Choosing N-representability conditions beyond P, Q and G: the valence electrons of GeH at 3.10 Å

GeH, with its nuclei 3.10 Å apart along z. We keep 5 electrons in 7 localized ROHF/def2-SVP orbitals of the doublet, and freeze the other 28. Filled in the mean field: 1 = s(Ge), 2 = σ(Ge–H). Half filled: 3 = px(Ge). Empty: 4 = py(Ge), 5 = σ*(Ge–H), 6 = outer sd(Ge), 7 = outer dxz(Ge). Outer orbitals lie beyond the valence shells.

H = Σ h_pq E_pq + ½ Σ (pq|rs)(E_pq E_rs − δ_qr E_ps), where E_pq = a_p†a_q + b_p†b_q, and a and b annihilate up and down electrons. Our bounds are for this finite model, defined by these rounded integrals, with h_pq = h_qp, (pq|rs) = (qp|rs) = (rs|pq) and all others zero. Repulsion integrals under 8 were replaced by their mean field. All energies are in millihartree.
h11 = −1758, h22 = −1272, h33 = −1385, h44 = −1394, h55 = −1305, h66 = −912, h77 = −924, h12 = −55, h15 = −53, h16 = 99, h25 = −110, h26 = −30, h37 = −2, h56 = −13
(11|11) = 417, (11|22) = 218, (11|33) = 364, (11|44) = 367, (11|55) = 302, (11|66) = 328, (11|77) = 379, (22|22) = 374, (22|33) = 206, (22|44) = 208, (22|55) = 321, (22|66) = 205, (22|77) = 227, (33|33) = 356, (33|44) = 318, (33|55) = 268, (33|66) = 305, (33|77) = 351, (44|44) = 362, (44|55) = 271, (44|66) = 293, (44|77) = 323, (55|55) = 333, (55|66) = 258, (55|77) = 296, (66|66) = 288, (66|77) = 309, (77|77) = 383
(12|12) = 19, (13|13) = 79, (14|14) = 79, (15|15) = 53, (16|16) = 35, (17|17) = 37, (25|25) = 122, (26|26) = 14, (27|27) = 18, (34|34) = 21, (35|35) = 15, (36|36) = 35, (37|37) = 59, (45|45) = 15, (46|46) = 18, (47|47) = 9, (56|56) = 23, (57|57) = 39, (67|67) = 10
(11|15) = −8, (11|16) = −54, (11|25) = 86, (11|26) = 10, (11|37) = −29, (11|56) = −8, (22|12) = 18, (22|15) = 30, (22|25) = −94, (22|37) = 23, (22|56) = 44, (33|16) = −57, (33|25) = 68, (33|26) = 10, (33|37) = −16, (44|16) = −30, (44|25) = 69, (44|26) = 11, (44|37) = −13, (55|12) = 9, (55|15) = 17, (55|16) = −18, (55|25) = −22, (55|56) = 23, (66|16) = −34, (66|25) = 55, (66|37) = −20, (66|56) = −9, (77|16) = −46, (77|25) = 77, (77|26) = 13, (77|37) = −19
(12|15) = 32, (12|26) = 10, (12|37) = 29, (12|56) = 12, (13|17) = −15, (13|27) = 30, (13|36) = −42, (13|57) = 47, (13|67) = 11, (14|46) = 17, (15|26) = 14, (15|37) = 47, (15|56) = 20, (16|25) = −10, (17|23) = 13, (17|35) = 21, (17|36) = 8, (17|67) = −8, (23|35) = 9, (24|45) = 9, (25|26) = 17, (25|37) = −9, (25|56) = −26, (26|37) = 10, (26|56) = 9, (27|36) = −11, (27|57) = 25, (36|57) = −19, (37|56) = 14

How cheaply can we bound the energy E of the lowest doublet to within 3? The variational 2-RDM (two-electron reduced density matrix) lower bound, or bootstrap, is a semidefinite program. Its unknowns are the one- and two-body moments (expectation values), and it minimizes ⟨H⟩ under conditions that the true state meets. The moments that it finds, the minimizer, need not be those of any state. They can be taken real, and averaged over spin rotations and the changes of orbitals' signs that leave H unchanged. For an open shell, averaging over rotations makes the program smaller but the bound weaker. We start with the sum rules ⟨N⟩ = 5, ⟨E_pq N⟩ = 5⟨E_pq⟩ and ⟨S²⟩ = ¾, and with ⟨O†O⟩ ≥ 0 for every O that removes two electrons (the P condition), adds two (Q) or moves one (G). At each step we try further conditions, going on to larger ones, up to a limit, if none gains much. We shortlist them by their results, and from that list keep the cheapest that meets the target, or else the cheapest that gains at least half as much as the best.

For orbital 1, say, n1 = E11, m1 = 2 − n1, q1 = n1 − 1, S1 is its spin, and z1, s1 and d1 project on zero, single and double occupation. A configuration lists the number of electrons in each orbital. The upper bound comes from a truncated configuration-interaction (CI) trial state, here multireference CISD (up to two electrons moved from 2210000 or 2010200), at −4843.02. Its main configurations, with their weights rounded down, are 2210000 72.6%, 2010200 14.7%, 2110100 9.1%, 0212000 1.0%, 1110200 0.31%, 1210010 0.30%. We build several such states with the help of full CI, which is affordable here, and pick one with a small error. Full CI also guides the search, by showing how much is left to gain. Numbers are computed in floating point unless they are called proved. Proved bounds are rounded outwards. Unproved energies and gains can be off by 1 in their last digit, as we round them so that they add up. Working uses the printed numbers, an expectation value given without working uses the unrounded moments, and a 0 may be a small number rounded.

Step 1. P, Q and G give −4864.97, which leaves a gap of 21.95. We show a few of the moments, rounded, in units of 10⁻³. We mostly pick ones that differ a lot from the trial state's, or that a test below depends on.
moment | meaning | trial state | minimizer
n4 | electrons in py(Ge) | 25 | 293
z1 | s(Ge) empty | 15 | 44
m2n4 | holes in σ(Ge–H) times electrons in py(Ge) | 9 | 312
S1·S4 | spin correlation of s(Ge) and py(Ge) | 0 | 9
S2·S3 | spin correlation of σ(Ge–H) and px(Ge) | −70 | −165
E52 | an electron from σ(Ge–H) to σ*(Ge–H) | 101 | 3
E41² | a pair from s(Ge) to py(Ge) | −208 | −294
Against the trial state, the minimizer changes the terms of H that move no electrons by +30.9. Among the others, it saves most on moving an electron from σ(Ge–H) to σ*(Ge–H) (−25.2).

Erdahl's T2 condition is ⟨O†O + OO†⟩ ≥ 0 for any sum O of products of a creator followed by two annihilators. The three-body terms cancel. The negative eigenvalues of the whole T2 matrix, over spin orbitals, add up to −1595 in those units, with most weight on products of the orbitals 5†25 (9%), 2†15 (7%), 5†35 (7%) and 2†23 (5%).

To find the numbered tests, we scan thousands of simple inequalities at the minimizer, and pick a few that it breaks, favouring short ones with a large estimated gain.

(1) The spin of py(Ge) can couple to s(Ge) only while that holds one electron, and S1·S4 is −¾ in a singlet and ¼ in a triplet. So S1·S4 ≤ ¼ s1.
⟨¼ s1 − S1·S4⟩ = ¼(10) − 9 = −6.5, which is impossible. The trial state gives 4.3. Mixing in 6.5/10.8 ≈ 60% of the trial state would repair it, so alone it can close at most that much of the gap.

(2) W = S1·S2 − 3 S1·S4 vanishes unless s(Ge) has an unpaired electron. If only orbital 2 has one too, W ≥ −¾, and if only 4 has, W ≥ −¾. If both have, W is −½ in the quartet and ½ ± ½√13 in the doublets. So, rounding down, W ≥ −(11/8) s1.
⟨(11/8) s1 + S1·S2 − 3 S1·S4⟩ = (11/8)(10) + (−6) − 3(9) = −19.25, which is impossible. The trial state gives 19.2. So alone it can close at most 19.25/38.45 ≈ 50% of the gap.

T2′ extends T2 by letting each of its two squares add its own single annihilators, on any of the same orbitals, to O. Braces limit O to some orbitals. Three sets in braces give the orbitals for each of O's three factors. Doublet or quartet limits O to that spin. We can ask that a few orbitals have a positive reduced density matrix, with only the electron numbers and spins that the other orbitals can complete. Its higher moments are new unknowns, shared with any other condition on those orbitals.
A condition's cost is its number of Lagrange multipliers: one for an equation or inequality, and r(r + 1)/2 for each spin block with r rows, which makes 3724 for P, Q and G. Its least eigenvalue is that of its matrix at the current minimizer, in the moments' units, with a row for each distinct product of operators. Its gain is the rise in the bound when we add it and solve again. A density matrix has a row for each allowed state. Higher moments are chosen to make the least eigenvalue as large as possible, even where kept conditions share them.
To search for good orbitals for a type of condition, we estimate the gains of many choices, solve with up to three of the most promising, and list the best. Other candidates may just take the orbitals of a numbered test. In all we solve with 14 conditions, and list 9.
condition | cost | least eigenvalue | gain
(2) alone | 1 | – | 0.28
(1) alone | 1 | – | 0.36
density matrix of {1,4} | 15 | −3.4 | 0.46
T2 on {1,4} | 39 | −8.0 | 0.27
T2′ on {1}†{2,5}{2,5} | 56 | −20 | 1.37
density matrix of {1,2,5} | 104 | −2.0 | 2.39
doublet T2 on {1}†{1,2,5}{2,5,6} | 105 | −21 | 1.54
density matrices of {1,2,5} and {2,3,5} | 208 | −2.8 | 3.66
(2) for every choice of orbitals | 210 | – | 0.29
We keep the density matrix of {1,2,5}, and the gap falls to 19.56.

Step 2.
moment | meaning | trial state | minimizer
n4 | electrons in py(Ge) | 25 | 215
n5 | electrons in σ*(Ge–H) | 411 | 378
m2q3 | holes in σ(Ge–H) times excess electrons in px(Ge) | 1 | 53
S3·S4 | spin correlation of px(Ge) and py(Ge) | 0 | 53
E52 | an electron from σ(Ge–H) to σ*(Ge–H) | 101 | 30

T1 is like T2, but for products of three annihilators. The negative eigenvalues of T1 add up to −236, led by 145 (26%), 233 (23%), 134 (12%) and 144 (5%). Those of T2 add up to −1128, led by 5†25 (10%), 5†35 (7%), 1†13 (4%) and 1†12 (4%).

(3) X = m2 − q3 − n5, or 3 less the electrons in σ(Ge–H), px(Ge) and σ*(Ge–H), takes integer values, so X² ≥ X.
⟨X⟩ = ⟨m2 − q3 − n5⟩ = 525 − (−19) − 378 = 166
⟨X²⟩ = ⟨1 + m2 + n5 + 2 z2 − s3 + 2 d5 − 2 m2q3 − 2 m2n5 + 2 q3n5⟩ = 1000 + 525 + 378 + 2(181) − 976 + 2(150) − 2(53) − 2(698) + 2(25) = 137
⟨½X(X − 1)⟩ = ½(137) − ½(166) = −14.5, which is impossible. The trial state gives 7.4. So alone it can close at most 14.5/21.9 ≈ 66% of the gap.

(4) An odd number of electrons in σ(Ge–H) and outer dxz(Ge) leaves a net spin. With Y = m2 − 2 q3 − n7 − 1 and T = S2 + S7, Y + 2Tz is odd, so its square is at least 1, and averaging over rotations gives 3Y² + 4T² ≥ 3.
⟨Y²⟩ = ⟨5 − m2 + 4 q3 + 3 n7 + 2 z2 − 4 s3 + 2 d7 − 4 m2q3 − 2 m2n7 + 4 q3n7⟩ = 5000 − 525 + 4(−19) + 3(16) + 2(181) − 4(976) + 2(3) − 4(53) − 2(19) + 4(−7) = 633
⟨T²⟩ = ⟨¾ s2 + ¾ s7 + 2 S2·S7⟩ = ¾(163) + ¾(10) + 2(−6) ≈ 118
⟨3Y² + 4T² − 3⟩ = 3(633) + 4(118) − 3000 = −629, which is impossible. The trial state gives 98.

We solve with 49 conditions, and list 12. From a long list like this one we also drop some at random, but never the best of all.
condition | cost | least eigenvalue | gain
(3) alone | 1 | – | 0.13
(4) alone | 1 | – | 0.10
density matrix of {2,3,7} | 104 | −1.7 | 0.11
density matrix of {2,3,5} | 104 | −2.7 | 1.27
density matrices of {1,2,5} and {2,3,5} | 208 | −2.7 | 1.27
T2 on {1,6}†{3,7}{1,2,5} | 378 | −10 | 0.80
density matrix of {1,2,5,6} | 847 | −0.21 | 2.80
T2′ on {1,2,5,6} | 2928 | −7.3 | 1.60
T2 on {1,6,7}†{1,2,5,6}{1,2,3,5,6} | 3093 | −11 | 1.90
all of T1 | 6958 | −29 | 3.92
T2′ on {1,2,3,5,6}†{1,2,5}{2,3,5,7} | 7363 | −32 | 5.78
T2 on {1,2,3,5,6} | 9150 | −33 | 2.80
We keep all of T1, and the gap falls to 15.64.

Step 3. The unit is now 10⁻⁴.
moment | meaning | trial state | minimizer
n4 | electrons in py(Ge) | 253 | 2236
z1 | s(Ge) empty | 146 | 329
S1·S4 | spin correlation of s(Ge) and py(Ge) | 0 | 46
S2·S4 | spin correlation of σ(Ge–H) and py(Ge) | 0 | −629
E52 | an electron from σ(Ge–H) to σ*(Ge–H) | 1007 | 265

The negative eigenvalues of T2 add up to −5386, led by 5†25 (11%), 5†35 (9%), 1†13 (7%) and 1†17 (5%).

(5) This tests the amplitude for moving an electron from s(Ge) to outer sd(Ge) with the T2′ operators u = a1E14, v = m1a4, w = E64a1 and x = E14a2, writing (u,v) for ⟨u†v + vu†⟩.
(u,u) = ⟨m1 − z1 − 2 S1·S4⟩ = 332
(v,v) = ⟨m1 + 2 z1⟩ = 1411
(w,w) = ⟨n4 − ½ m1n4 + ½ m1n6 − ½ n4n6 − 2 S4·S6⟩ = 1784
(x,x) = ⟨m2 − ½ m1m2 + ½ m1n4 − ½ m2n4 − 2 S1·S4⟩ = 4208
(u,v) = ⟨½ m1 + z1⟩ = 706
(u,w) = ⟨½ E61m1 + E41E64⟩ = −237
(u,x) = ⟨−E21 + ½ E21m1 + ½ E21n4⟩ = −385
(v,w) = ⟨−½ E61m1 + ½ E41E64⟩ = −97
(v,x) = ⟨−½ E21 − ½ E21m1 − ½ E41E24⟩ = −238
(w,x) = ⟨−½ E21E61⟩ = 10
For O = 17u − 8v + 2w + x, (O,O) = 289(332) + 64(1411) + 4(1784) + 4208 − 272(706) + 68(−237) + 34(−385) − 32(−97) − 16(−238) + 4(10) = −16690, which is impossible. The trial state gives 33419.

condition | cost | least eigenvalue | gain
(5) with any coefficients | 10 | −47 | 0.16
density matrix of {1,2,4,6} | 847 | −1.7 | 1.24
density matrices of {1,2,3,6} and {1,2,5,6} | 1694 | −2.1 | 3.74
T2′ on {1,2,3,5,6}†{1,2,5}{2,3,5,7} | 7363 | −233 | 4.32
T2′ on {1,5,6,7}†{1,2,3,7}{1,3,5,6} | 9128 | −167 | 2.63
We keep the density matrices of {1,2,3,6} and {1,2,5,6}, and the gap falls to 11.90.

Step 4.
moment | meaning | trial state | minimizer
n4 | electrons in py(Ge) | 253 | 2776
m2n4 | holes in σ(Ge–H) times electrons in py(Ge) | 90 | 3139
S2·S4 | spin correlation of σ(Ge–H) and py(Ge) | 0 | −991
E52 | an electron from σ(Ge–H) to σ*(Ge–H) | 1007 | −83
E51E73 | electrons from s(Ge) to σ*(Ge–H) and from px(Ge) to outer dxz(Ge) | −638 | −895
Against the trial state, the minimizer changes the terms of H that move no electrons by +26.4. Among the others, it saves most on moving an electron from σ(Ge–H) to σ*(Ge–H) (−29.2).

The negative eigenvalues of T2 add up to −3184, led by 5†25 (15%), 5†35 (12%), 2†23 (7%) and 2†25 (5%).

We solve with 6 conditions, and list 5.
condition | cost | least eigenvalue | gain
density matrices of {1,2,4}, {1,4,5}, {1,4,6} and {2,3,5} | 416 | −18 | 1.31
density matrix of {1,2,3,5} | 847 | −6.2 | 1.52
T2′ on {1,2,3,5,6}†{1,2,5}{2,3,5,7} | 7363 | −157 | 1.83
T2 on {1,2,3,4,5} | 9150 | −204 | 0.35
T2′ on {1,2,3,5,6,7}†{1,2,3,5}{1,2,3,5,7} | 14076 | −168 | 3.90
We keep T2′ on {1,2,3,5,6,7}†{1,2,3,5}{1,2,3,5,7}, and the gap falls to 8.00.

Step 5.
moment | meaning | trial state | minimizer
n4 | electrons in py(Ge) | 253 | 4292
m2n4 | holes in σ(Ge–H) times electrons in py(Ge) | 90 | 4801
S2·S4 | spin correlation of σ(Ge–H) and py(Ge) | 0 | −1834
E51 | an electron from s(Ge) to σ*(Ge–H) | 271 | 716
E52 | an electron from σ(Ge–H) to σ*(Ge–H) | 1007 | −800

The negative eigenvalues of T2 add up to −833, led by 2†23 (18%), 1†14 (13%), 5†25 (10%) and 5†35 (8%).

We solve with 8 conditions, and list 6.
condition | cost | least eigenvalue | gain
density matrices of {1,2,4}, {1,2,7}, {1,4,5} and {1,4,6} | 416 | −4.3 | 0.43
density matrix of {1,2,4,5} | 847 | −1.4 | 0.80
doublet T2 on {1,2,5,6,7}†{4}{1,2,5,6,7} | 1275 | −49 | 0.24
T2′ on {1,2,3,5,6,7} | 30201 | −33 | 1.08
doublet T2 on {1,2,3,5,6,7}†{1,3,4,5,7}{1,2,3,4,6,7} | 34980 | −50 | 0.60
T2 on {1,2,3,5,6,7}†{1,3,4,5,7}{1,2,3,4,6,7} | 42240 | −50 | 0.61
We keep the density matrix of {1,2,4,5}, and the gap falls to 7.20.

Step 6.
moment | meaning | trial state | minimizer
n4 | electrons in py(Ge) | 253 | 3130
m2n4 | holes in σ(Ge–H) times electrons in py(Ge) | 90 | 3447
S2·S4 | spin correlation of σ(Ge–H) and py(Ge) | 0 | −1167
E52 | an electron from σ(Ge–H) to σ*(Ge–H) | 1007 | −299
E61 | an electron from s(Ge) to outer sd(Ge) | 453 | 571

The negative eigenvalues of T2 add up to −625, led by 5†25 (16%), 5†35 (16%), 2†23 (12%) and 4†34 (8%).

A triangle inequality says that the probabilities of an occupation pattern on three spin orbitals and of its opposite have a nonnegative sum.
We solve with 6 conditions, and list 5.
condition | cost | least eigenvalue | gain
all triangle inequalities | 728 | 31 | 0.00
density matrix of {2,3,4,5} | 847 | −2.1 | 0.53
T2 on {1,2,3,4,5} | 9150 | −41 | 0.05
T2′ on {1,2,3,5,6,7} | 30201 | −32 | 1.13
doublet T2 | 58996 | −66 | 0.85
We keep T2′ on {1,2,3,5,6,7}, and the gap falls to 6.07.

In one more step we solve with 3 conditions, but the one that we would keep narrows the gap by only 2%. We stop without it.

These six additions cost 53880, and fall short of the target. Leaving out each addition in turn would lose 0.00, 0.62, 0.28, 0.00, 0.85 and 1.13. For comparison, P, Q and G would leave 16.13 with all of T1 at a cost of 6958, or 4.23 with all of T2′ at a cost of 74781.

For the member of the multiplet with Sz = S, which S₊ annihilates, instead of the average over rotations, P, Q and G alone would cost 10675 and leave an energy gap of 16.20.

For the conditions that we kept, the Lagrange multipliers write H as a constant plus terms with nonnegative expectation values (a sum-of-squares certificate, too long to print). Rounding them and the trial state, checking in exact arithmetic and rounding the result outwards proves −4849.10 ≤ E ≤ −4843.02.
Evaluating the certificate in the trial state shows where the remaining gap is, rounded so as to add up: 0.15 in P, 0.03 in Q, 0.31 in G, 0.02 in the density matrix of {1,2,5}, 1.46 in all of T1, 0.30 in the density matrices of {1,2,3,6} and {1,2,5,6}, 0.75 in the density matrix of {1,2,4,5} and 3.05 in T2′ on {1,2,3,5,6,7}. The other condition has under 0.01. Full CI gives −4844.74, so 1.72 of the gap is the trial state's own error.